Closing an energy window from both sides: 9 electrons in 8 orbitals of the radical [CH]=C(C)SO with its C2–S bond stretched to 2.90 Å

The radical C₃H₅OS (SMILES [CH]=C(C)SO, with its heavy atoms numbered from the left), with its C2–S bond stretched from 1.91 to 2.90 Å. Bond lengths in Å: C1–C2 1.27; C1–H6 1.06. We keep 9 electrons in 8 localized ROHF/6-31G* orbitals of the doublet, and freeze the other 38. Filled in the mean field: 1 = σ(C1–H6), 2 = π(C1–C2), 3 = π′(C1–C2), 4 = p(S). Half filled: 5 = p′(S). Empty: 6 = π*(C1–C2), 7 = π*′(C1–C2), 8 = σ*(C1–H6).

H = Σ h_pq E_pq + ½ Σ (pq|rs)(E_pq E_rs − δ_qr E_ps), where E_pq = a_p†a_q + b_p†b_q, and a and b annihilate up and down electrons. Our bounds are for this finite model, defined by these rounded integrals, with h_pq = h_qp, (pq|rs) = (qp|rs) = (rs|pq) and all others zero. Repulsion integrals under 10 were replaced by their mean field. All energies are in millihartree.
h11 = −3285, h22 = −2910, h33 = −2897, h44 = −2175, h55 = −2192, h66 = −2678, h77 = −2612, h88 = −2298, h12 = 17, h15 = −1, h16 = 24, h18 = −298, h25 = 87, h26 = −95, h28 = 33, h34 = −8, h37 = −142, h56 = 100, h58 = 2, h68 = −80, h78 = 4
(11|11) = 706, (11|22) = 354, (11|33) = 380, (11|44) = 131, (11|55) = 146, (11|66) = 401, (11|77) = 396, (11|88) = 659, (22|22) = 458, (22|33) = 421, (22|44) = 173, (22|55) = 194, (22|66) = 472, (22|77) = 436, (22|88) = 347, (33|33) = 472, (33|44) = 154, (33|55) = 170, (33|66) = 441, (33|77) = 476, (33|88) = 370, (44|44) = 476, (44|55) = 409, (44|66) = 167, (44|77) = 158, (44|88) = 129, (55|55) = 446, (55|66) = 188, (55|77) = 175, (55|88) = 144, (66|66) = 513, (66|77) = 469, (66|88) = 389, (77|77) = 511, (77|88) = 383, (88|88) = 673
(12|12) = 18, (13|13) = 21, (16|16) = 32, (17|17) = 32, (18|18) = 156, (23|23) = 21, (25|25) = 15, (26|26) = 144, (27|27) = 22, (28|28) = 15, (36|36) = 14, (37|37) = 135, (38|38) = 13, (45|45) = 25, (56|56) = 11, (67|67) = 21, (68|68) = 19, (78|78) = 19
(11|12) = −13, (11|16) = −24, (11|18) = 21, (11|25) = −43, (11|26) = 109, (11|28) = 18, (11|37) = 122, (11|56) = −42, (11|68) = −11, (22|18) = 68, (22|25) = −38, (22|26) = −20, (22|28) = −18, (22|37) = −12, (22|56) = −23, (33|18) = 77, (33|25) = −40, (33|28) = −18, (33|56) = −25, (33|68) = −12, (44|25) = 38, (44|26) = −25, (44|37) = −18, (44|56) = 32, (55|25) = 41, (55|26) = −25, (55|37) = −17, (55|56) = 33, (66|18) = 87, (66|25) = −44, (66|26) = −11, (66|28) = −15, (66|56) = −28, (77|18) = 85, (77|25) = −40, (77|26) = −17, (77|28) = −14, (77|37) = −15, (77|56) = −24, (77|68) = −10, (88|12) = −15, (88|16) = −20, (88|18) = −16, (88|25) = −42, (88|26) = 103, (88|28) = 17, (88|37) = 114, (88|56) = −39, (88|68) = −11
(12|16) = 22, (12|18) = 16, (12|68) = 14, (13|17) = 25, (13|38) = 14, (13|78) = 18, (16|26) = 11, (16|28) = 12, (16|68) = 21, (17|27) = 10, (17|38) = 17, (17|78) = 22, (18|25) = −13, (18|26) = 35, (18|28) = −12, (18|37) = 37, (18|56) = −13, (23|67) = 18, (25|26) = −16, (25|37) = −11, (25|56) = 10, (26|37) = 108, (26|56) = −24, (27|36) = 15, (28|68) = 13, (37|56) = −19, (38|78) = 15

We want a narrow window on the energy E of the lowest doublet. Is the lower bound or the trial state more at fault? The variational 2-RDM (two-electron reduced density matrix) lower bound, or bootstrap, is a semidefinite program. Its unknowns are the one- and two-body moments (expectation values), and it minimizes ⟨H⟩ under conditions that the true state meets. The moments that it finds, the minimizer, need not be those of any state. They can be taken real, and averaged over spin rotations. For an open shell, averaging over rotations makes the program smaller but the bound weaker. We start with the sum rules ⟨N⟩ = 9, ⟨E_pq N⟩ = 9⟨E_pq⟩ and ⟨S²⟩ = ¾, and with ⟨O†O⟩ ≥ 0 for every O that removes two electrons (the P condition), adds two (Q) or moves one (G). At each step we try further conditions, going on to larger ones, up to a limit, if none gains much. We shortlist them by their results, and from that list keep the cheapest that gains at least two thirds as much as the best. We then try some larger trial states, and take the smallest that would gain more than that condition did. As if full CI were out of reach, we allow at most 1999 coefficients.

For orbital 1, say, n1 = E11, m1 = 2 − n1, q1 = n1 − 1, S1 is its spin, and z1, s1 and d1 project on zero, single and double occupation. A configuration lists the number of electrons in each orbital. The upper bound comes from a cheap configuration-interaction (CI) trial state, here CI in the configurations 22221000, 21121110, 20221200, 22021020, 02221002, 12121011, 11221101 and 22120110, at −14567.924. Its main configurations, with their weights rounded down, are 22221000 93.5%, 21121110 1.9%, 20221200 1.9%, 22021020 1.6%, 02221002 0.58%, 12121011 0.13%. We start from the minimizer's likeliest configuration, and add others, now and later, in order of their gains in perturbation theory. Numbers are computed in floating point unless they are called proved. Proved bounds are rounded outwards. Unproved energies and gains can be off by 1 in their last digit, as we round them so that they add up. Working uses the printed numbers, an expectation value given without working uses the unrounded moments, and a 0 may be a small number rounded.

Step 1. P, Q and G give −14589.345, which leaves a gap of 21.421. We show a few of the moments, rounded, in units of 10⁻⁴. We mostly pick ones that differ a lot from the trial state's, or that a test below depends on.
moment | meaning | trial state | minimizer
d7 | π*′(C1–C2) doubly occupied | 168 | 274
m2n6 | holes in π(C1–C2) times electrons in π*(C1–C2) | 985 | 1651
S3·S5 | spin correlation of π′(C1–C2) and p′(S) | 0 | 133
S5·S6 | spin correlation of p′(S) and π*(C1–C2) | 3 | −282
S5·S7 | spin correlation of p′(S) and π*′(C1–C2) | −1 | 140
E62² | a pair from π(C1–C2) to π*(C1–C2) | −2696 | −3162
E62E73 | electrons from π(C1–C2) to π*(C1–C2) and from π′(C1–C2) to π*′(C1–C2) | −2489 | −3256
Against the trial state, the minimizer changes the terms of H that move no electrons by +34.14. Among the others, it saves most on moving two electrons from π(C1–C2) and π′(C1–C2) to π*(C1–C2) and π*′(C1–C2) (−16.52), then a pair from π(C1–C2) to π*(C1–C2) (−6.70), then a pair from σ(C1–H6) to σ*(C1–H6) (−5.89).

Erdahl's T1 condition is ⟨O†O + OO†⟩ ≥ 0 for any sum O of products of three annihilators. The three-body terms cancel. T2 is like T1, but for products of a creator followed by two annihilators. The negative eigenvalues of the whole T1 matrix, over spin orbitals, add up to −4076 in those units, with most weight on products of the orbitals 256 (14%), 357 (10%), 257 (6%) and 356 (6%). Those of T2 add up to −17385, led by 2†26 (4%), 6†56 (3%), 6†26 (3%) and 5†26 (3%).

To find the numbered tests, we scan thousands of simple inequalities at the minimizer, and pick a few that it breaks, favouring short ones with a large estimated gain.

(1) The spin of p′(S) can couple to π*′(C1–C2) only while that holds one electron, and S5·S7 is −¾ in a singlet and ¼ in a triplet. So S5·S7 ≤ ¼ s7.
⟨¼ s7 − S5·S7⟩ = ¼(232) − 140 = −82, which is impossible. The trial state gives 56. Mixing in 82/138 ≈ 59% of the trial state would repair it, so alone it can close at most that much of the gap.

(2) An odd number of electrons in π(C1–C2), p′(S) and π*(C1–C2) leaves a net spin. With Y = m2 − q5 − n6 and T = S2 + S5 + S6, Y + 2Tz is odd, so its square is at least 1, and averaging over rotations gives 3Y² + 4T² ≥ 3.
⟨Y²⟩ = ⟨1 + m2 + n6 + 2 z2 − s5 + 2 d6 − 2 m2q5 − 2 m2n6 + 2 q5n6⟩ = 10000 + 969 + 970 + 2(367) − 9939 + 2(350) − 2(96) − 2(1651) + 2(45) = 30
⟨T²⟩ = ⟨¾ s2 + ¾ s5 + ¾ s6 + 2 S2·S5 + 2 S2·S6 + 2 S5·S6⟩ = ¾(236) + ¾(9939) + ¾(271) + 2(−74) + 2(−123) + 2(−282) = 6876.5
⟨3Y² + 4T² − 3⟩ = 3(30) + 4(6876.5) − 30000 = −2404, which is impossible. The trial state gives 310.

Braces limit O to some orbitals. Three sets in braces give the orbitals for each of O's three factors. We can ask that a few orbitals have a positive reduced density matrix, with only the electron numbers and spins that the other orbitals can complete. Its higher moments are new unknowns, shared with any other condition on those orbitals.
A condition's cost is its number of Lagrange multipliers: one for an equation or inequality, and r(r + 1)/2 for each spin block with r rows, which makes 6304 for P, Q and G. Its least eigenvalue is that of its matrix at the current minimizer, in the moments' units, with a row for each distinct product of operators. Its gain is the rise in the bound when we add it and solve again. A density matrix has a row for each allowed state. Higher moments are chosen to make the least eigenvalue as large as possible, even where kept conditions share them.
To search for good orbitals for a type of condition, we estimate the gains of many choices, solve with up to three of the most promising, and list the best. Other candidates may just take the orbitals of a numbered test. In all we solve with 9 conditions, and list 6.
condition | cost | least eigenvalue | gain
(1) alone | 1 | – | 0.027
density matrix of {5,7} | 15 | −41 | 0.035
density matrix of {2,5,6} | 105 | −10 | 0.841
T2 on {5,6,7}†{6,7}{2,3,5} | 837 | −170 | 1.454
T1 on {1,2,5,6,8} | 875 | −111 | 2.368
T1 on {2,3,6}{2,3,8}{5,6,7} | 900 | −103 | 1.797
We keep T1 on {1,2,5,6,8}, and the gap falls to 19.053.

We can also lower the upper bound. The trial state has 21 coefficients, one for each spin-adapted configuration, and we try some with more.
trial state | coefficients | fall in energy
the same CI with 20021220 and 21220200 added | 23 | 3.480
CISD (up to two electrons moved from 22221000) | 278 | 5.506
multireference CISD (up to two electrons moved from 22221000 or 21121110) | 947 | 9.877
CISDT (up to three electrons moved from 22221000) | 984 | 5.821
We move to the same CI with 20021220 and 21220200 added, at −14571.404, and the gap falls to 15.573.

Step 2.
moment | meaning | trial state | minimizer
d7 | π*′(C1–C2) doubly occupied | 200 | 269
z1 | σ(C1–H6) empty | 58 | 101
S2·S5 | spin correlation of π(C1–C2) and p′(S) | −3 | −91
S3·S5 | spin correlation of π′(C1–C2) and p′(S) | 0 | 117
E62E73 | electrons from π(C1–C2) to π*(C1–C2) and from π′(C1–C2) to π*′(C1–C2) | −2665 | −3183

The negative eigenvalues of T1 add up to −2149, led by 357 (10%), 178 (8%), 267 (8%) and 367 (6%). Those of T2 add up to −10410, led by 7†37 (3%), 2†26 (3%), 6†26 (3%) and 7†67 (2%).

(3) The spin of π*′(C1–C2) can't pair fully with π′(C1–C2) and π*(C1–C2) at once. They have spin j ≤ 1, and its product with a spin ½ is at least −(j + 1)/2. So S7·(S3 + S6) ≥ −s7.
⟨s7 + S3·S7 + S6·S7⟩ = 233 + (−169) + (−134) = −70, which is impossible. The trial state gives 16.4.

(4) An odd number of electrons in π(C1–C2) leaves a net spin. With Y = m2 − 1 and T = 2 S1 + S2, Y + 2Tz is odd, so 3Y² + 4T² ≥ 3.
⟨Y²⟩ = ⟨1 − m2 + 2 z2⟩ = 10000 − 947 + 2(324) = 9701
⟨T²⟩ = ⟨3 s1 + ¾ s2 + 4 S1·S2⟩ = 3(13) + ¾(299) + 4(−23) ≈ 171
⟨3Y² + 4T² − 3⟩ = 3(9701) + 4(171) − 30000 = −213, which is impossible. The trial state gives 169. So alone it can close at most 213/382 ≈ 56% of the gap.

We solve with 20 conditions, and list 9. From a long list like this one we also drop some at random, but never the best of all.
condition | cost | least eigenvalue | gain
(4) alone | 1 | – | 0.116
density matrix of {1,2} | 15 | −2.5 | 0.121
density matrix of {3,6,7} | 105 | −3.8 | 0.265
(3) for every choice of orbitals | 168 | – | 0.315
T1 on {2,3,6}{2,3,8}{5,6,7} | 900 | −54 | 0.950
T2 on {2,3,6,7} | 2380 | −72 | 1.097
T2 on {1,2,3,5,6,7}†{6,7}{2,3,6} | 2676 | −76 | 1.308
T1 on {1,2,3,6,7,8} | 2695 | −67 | 3.752
T1 on {2,3,8}{6,7,8}{1,2,3,5,6,7} | 2836 | −96 | 2.794
We keep T1 on {1,2,3,6,7,8}, and the gap falls to 11.821.

trial state | coefficients | fall in energy
the same CI with 01121112, 20221020, 20221101, 20222100, 21221100, 00221202, 02221200 and 02021022 added | 37 | 3.828
CI with a fixed number of electrons in each group of orbitals (2 in {1,8}, 2 in {2,6}, 2 in {3,7}, 2 in {4}, 1 in {5}) | 76 | 1.287
CISDT (up to three electrons moved from 22221000) | 984 | 2.341
CI with at most three singly occupied orbitals | 1400 | −16.915
We move to the same CI with 01121112, 20221020, 20221101, 20222100, 21221100, 00221202, 02221200 and 02021022 added, at −14575.232, and the gap falls to 7.993.

Step 3.
moment | meaning | trial state | minimizer
m3n7 | holes in π′(C1–C2) times electrons in π*′(C1–C2) | 1046 | 1143
S3·S5 | spin correlation of π′(C1–C2) and p′(S) | 0 | 121
S5·S6 | spin correlation of p′(S) and π*(C1–C2) | −1 | −97
E86 | an electron from π*(C1–C2) to σ*(C1–H6) | 47 | 138
E62E73 | electrons from π(C1–C2) to π*(C1–C2) and from π′(C1–C2) to π*′(C1–C2) | −2673 | −3097
Against the trial state, the minimizer changes the terms of H that move no electrons by +14.38. Among the others, it saves most on moving two electrons from π(C1–C2) and π′(C1–C2) to π*(C1–C2) and π*′(C1–C2) (−8.86).

The negative eigenvalues of T1 add up to −736, led by 357 (26%), 356 (8%), 256 (7%) and 257 (6%). Those of T2 add up to −3281, led by 3†35 (4%), 5†37 (4%), 6†26 (3%) and 7†37 (3%).

(5) An odd number of electrons in π′(C1–C2), p′(S) and π*′(C1–C2) leaves a net spin. With Y = m3 − q5 − n7 and T = S3 − S5 + S7, Y + 2Tz is odd, so 3Y² + 4T² ≥ 3.
⟨Y²⟩ = ⟨1 + m3 + n7 + 2 z3 − s5 + 2 d7 − 2 m3q5 − 2 m3n7 + 2 q5n7⟩ = 10000 + 747 + 743 + 2(220) − 9899 + 2(223) − 2(86) − 2(1143) + 2(18) = 55
⟨T²⟩ = ⟨¾ s3 + ¾ s5 + ¾ s7 − 2 S3·S5 + 2 S3·S7 − 2 S5·S7⟩ = ¾(307) + ¾(9899) + ¾(297) − 2(121) + 2(−167) − 2(13) ≈ 7275
⟨3Y² + 4T² − 3⟩ = 3(55) + 4(7275) − 30000 = −735, which is impossible. The trial state gives 461. So alone it can close at most 735/1196 ≈ 61% of the gap.

T2′ extends T2 by letting each of its two squares add its own single annihilators, on any of the same orbitals, to O. Doublet or quartet limits O to that spin.
We solve with 17 conditions, and list 9.
condition | cost | least eigenvalue | gain
(5) alone | 1 | – | 0.077
T2 on {2,3,5,6,7}†{3,5}{5,7} | 750 | −79 | 0.122
T1 on {2,3,8}{6,7,8}{1,2,3,5,6,7} | 2836 | −100 | 0.285
T1 on {2,5,6,7}{5,6,7,8}{1,2,3,5,6} | 3786 | −105 | 0.581
T1 on {1,2,3,5,6,7,8} | 6958 | −106 | 0.887
T2′ on {2,3,5,6,7} | 10455 | −95 | 0.562
all of T1 | 15792 | −107 | 0.914
T2 on {2,3,6,7,8}†{2,3,5,6}{1,2,5,6,7,8} | 23205 | −91 | 0.678
quartet T2 | 25200 | −27 | 1.056
The last addition has cut the gain of T1 on {2,3,8}{6,7,8}{1,2,3,5,6,7} from 2.794 to 0.285. We keep T1 on {1,2,3,5,6,7,8}, and the gap falls to 7.106.

trial state | coefficients | fall in energy
the same CI with 02221020, 11221200, 22021200 and 10121211 added | 46 | 1.192
multireference CISD (up to two electrons moved from 22221000 or 20221200) | 470 | 1.855
multireference CISD (up to two electrons moved from 22221000, 20221200 or 21121110) | 1024 | 3.051
CISDTQ (up to four electrons moved from 22221000) | 1835 | 3.581
We move to the same CI with 02221020, 11221200, 22021200 and 10121211 added, at −14576.424, and the gap falls to 5.914.

Step 4.
moment | meaning | trial state | minimizer
m3 | holes in π′(C1–C2) | 643 | 740
z1 | σ(C1–H6) empty | 70 | 82
S1·S2 | spin correlation of σ(C1–H6) and π(C1–C2) | −11 | −22
S5·S6 | spin correlation of p′(S) and π*(C1–C2) | 0 | −27
E62E73 | electrons from π(C1–C2) to π*(C1–C2) and from π′(C1–C2) to π*′(C1–C2) | −2695 | −3074

The negative eigenvalues of T1 add up to −131, led by 138 (13%), 478 (12%), 148 (12%) and 467 (8%). Those of T2 add up to −1399, led by 1†18 (4%), 8†18 (4%), 1†13 (3%) and 1†17 (3%).

(6) The spin of σ(C1–H6) can't pair fully with π(C1–C2) and π′(C1–C2) at once. They have spin j ≤ 1. So S1·(S2 + S3) ≥ −s1.
⟨s1 + S1·S2 + S1·S3⟩ = 35 + (−22) + (−19) = −6, which is impossible. The trial state gives 8.2. So alone it can close at most 6/14.2 ≈ 42% of the gap.

We solve with 8 conditions, and list 7.
condition | cost | least eigenvalue | gain
(6) alone | 1 | – | 0.017
(6) for every choice of orbitals | 168 | – | 0.017
T1 on {1,2,3,4,6,7,8} | 6958 | −7.5 | 0.014
T2 on {1,2,3,7,8} | 9150 | −4.8 | 0.080
all of T1 | 15792 | −8.2 | 0.027
quartet T2 | 25200 | −12 | 0.482
T2 on {1,2,3,6,7,8} | 27531 | −15 | 0.563
We keep quartet T2, and the gap falls to 5.432.

trial state | coefficients | fall in energy
the same CI with 21121011 and 11021121 added | 56 | 0.365
the same CI with 21121011, 11021121, 11221020 and 11222001 added | 60 | 0.674
CI with at most one singly occupied orbital | 280 | −25.100
multireference CISD (up to two electrons moved from 22221000, 20221200 or 21121110) | 1024 | 1.859
We move to the same CI with 21121011, 11021121, 11221020 and 11222001 added, at −14577.098, and the gap falls to 4.758.

Step 5.
moment | meaning | trial state | minimizer
m2 | holes in π(C1–C2) | 800 | 888
m3 | holes in π′(C1–C2) | 652 | 734
S5·S6 | spin correlation of p′(S) and π*(C1–C2) | 0 | −24
E86 | an electron from π*(C1–C2) to σ*(C1–H6) | 71 | 126
E62E73 | electrons from π(C1–C2) to π*(C1–C2) and from π′(C1–C2) to π*′(C1–C2) | −2727 | −3061
Against the trial state, the minimizer changes the terms of H that move no electrons by +9.68. Among the others, it saves most on moving two electrons from π(C1–C2) and π′(C1–C2) to π*(C1–C2) and π*′(C1–C2) (−6.65).

The negative eigenvalues of T1 add up to −8, led by 178 (8%), 266 (8%), 256 (8%) and 168 (7%). Those of T2 add up to −396, led by 7†37 (7%), 6†26 (4%), 6†27 (4%) and 2†36 (3%).

Three-positivity is ⟨O†O⟩ ≥ 0 for every O with terms of degree one and three, with the three-body moments as new unknowns.
We solve with 4 conditions, and list 3.
condition | cost | least eigenvalue | gain
three-positivity on {2,3,6,7} | 5732 | −4.0 | 0.094
T2′ on {2,3,5,6,7} | 10455 | −20 | 0.112
T2 on {1,2,3,6,7,8} | 27531 | −14 | 0.246
We keep T2 on {1,2,3,6,7,8}, and the gap falls to 4.512.

trial state | coefficients | fall in energy
the same CI with 21020220, 02221101, 21122010 and 20221002 added | 66 | 0.479
the same CI with 21020220, 02221101, 21122010, 20221002, 12220101, 22121010, 21021120 and 11221002 added | 74 | 0.832
multireference CISD (up to two electrons moved from 22221000, 20221200 or 21121110) | 1024 | 1.185
CISDTQ (up to four electrons moved from 22221000) | 1835 | 1.715
We move to the same CI with 21020220, 02221101, 21122010 and 20221002 added, at −14577.577, and the gap falls to 4.033.

We stop here, as the conditions' gains have become small next to their total so far.

These five additions cost 63259. Leaving out each addition in turn would lose 0.000, 0.000, 0.202, 0.165 and 0.246. So T1 on {1,2,3,6,7,8}, for one, could now be dropped. For comparison, with the last trial state, P, Q and G would leave 4.734 with all of T1 at a cost of 15792, or 2.220 with all of T2′ at a cost of 164856.

For the member of the multiplet with Sz = S, which S₊ annihilates, instead of the average over rotations, P, Q and G alone would cost 18200 and leave an energy gap of 9.490.

For the conditions that we kept, the Lagrange multipliers write H as a constant plus terms with nonnegative expectation values (a sum-of-squares certificate, too long to print). Rounding them and the trial state, checking in exact arithmetic and rounding the result outwards proves −14581.610 ≤ E ≤ −14577.576.
Evaluating the certificate in the trial state shows where the remaining gap is, rounded so as to add up: 0.261 in P, 0.117 in Q, 2.187 in G, 0.552 in T1 on {1,2,3,5,6,7,8}, 0.304 in quartet T2 and 0.612 in T2 on {1,2,3,6,7,8}. The other conditions have under 0.001 each. Full CI, which is affordable here, gives −14578.883, so 1.306 of the gap is the trial state's own error.